An electron in an orthorhombic nanocrystal with 16 facets

In nm, the crystal is cut out by x + y ≤ 5, y + z ≤ 6 and x + y + z ≤ 7, with their images under all sign changes. Bound the lowest eigenvalue λ of the continuum −∇² with hard walls, and the confinement energy 38.1λ/m meV for an effective mass of m = 0.067 electron masses.

Bounds are rounded outwards (lower ones down, upper ones up). Gaps, percentages and energies in meV come from the printed bounds.

facet | copies | corners | area | distance from (0, 0, 0) | copies×area/distance
x + y = 5 | 4 | (5, 0, −2), (1, 4, −2), (0, 5, −1), (0, 5, 1), (1, 4, 2), (5, 0, 2) | 19√2 | 5√2/2 | 152/5
y + z = 6 | 4 | (−1, 4, 2), (−1, 0, 6), (1, 0, 6), (1, 4, 2), (0, 5, 1) | 9√2 | 3√2 | 12
x + y + z = 7 | 8 | (5, 0, 2), (1, 4, 2), (1, 0, 6) | 8√3 | 7√3/3 | 192/7

The volume is 380/3 + 72 + 448/3 = 348, and a ball of that volume has a lower level (Faber–Krahn), so λ ≥ 0.5183. A trial state that is constant on scaled copies of the surface gives λ ≤ π²Σ(area/distance)/(3×volume) ≈ π²×69.829/(3×348.00), at most 0.6602.

The section at height z or −z has the area S = 50 for 0 ≤ z ≤ 1, 48 + 4z − 2z² for 1 ≤ z ≤ 2 and 96 − 28z + 2z² for 2 ≤ z ≤ 6. By Faber–Krahn in the plane it costs at least V = (2.4048255…)²π/S, so the lowest level of −f″ + Vf is a lower bound. With each slab's least V, integrate −f″ + Vf = 0.496f downwards from f(6) = 0:

down to z | largest S | V ≥ | −f′/f
5.6 | 1.920 | 9.46 | 3.59
5.2 | 4.480 | 4.05 | 2.16
4.8 | 7.680 | 2.36 | 1.59
4.4 | 11.52 | 1.57 | 1.25
4 | 16.00 | 1.13 | 1.01
3.6 | 21.12 | 0.860 | 0.824
3.2 | 26.88 | 0.675 | 0.675
2.8 | 33.28 | 0.545 | 0.547
2.4 | 40.32 | 0.450 | 0.433
2 | 48.00 | 0.378 | 0.329
1.6 | 49.28 | 0.368 | 0.245
1.2 | 49.92 | 0.363 | 0.174
0.8 | 50.00 | 0.363 | 0.112
0.4 | 50.00 | 0.363 | 0.056
0 | 50.00 | 0.363 | 0.0027

With no node and f still growing at the middle, λ ≥ 0.496. Among states even under x → −x, y → −y and z → −z, Liu's Crouzeix–Raviart bound (9663 faces) puts the first two levels above 0.536 and 1.39. Given the second, Lehmann–Goerisch turns each Ritz upper bound into a lower one, here with polynomials on 72 tetrahedra:

degree | functions | lower | upper | gap/upper | time
2 | 100 | 0.5606 | 0.5689 | 1.5% | 20 ms
3 | 330 | 0.56373 | 0.56420 | 0.083% | 50 ms
4 | 776 | 0.563902 | 0.563996 | 0.017% | 0.1 s
6 | 2604 | 0.563943 | 0.563958 | 0.0027% | 0.6 s

With 0.563943 ≤ λ ≤ 0.563958, the energy is 320.689 to 320.699 meV, of which Faber–Krahn proves 92% and the slices 88%. The lowest level that is odd under x → −x lies in [1.19456, 1.19486], by the same method, so it is 358.59 to 358.78 meV higher. The lowest level that is odd under y → −y lies in [1.21775, 1.21811], by the same method, so it is 371.78 to 372.00 meV higher. The lowest level that is odd under z → −z lies in [1.01460, 1.01490], by the same method, so it is 256.26 to 256.44 meV higher.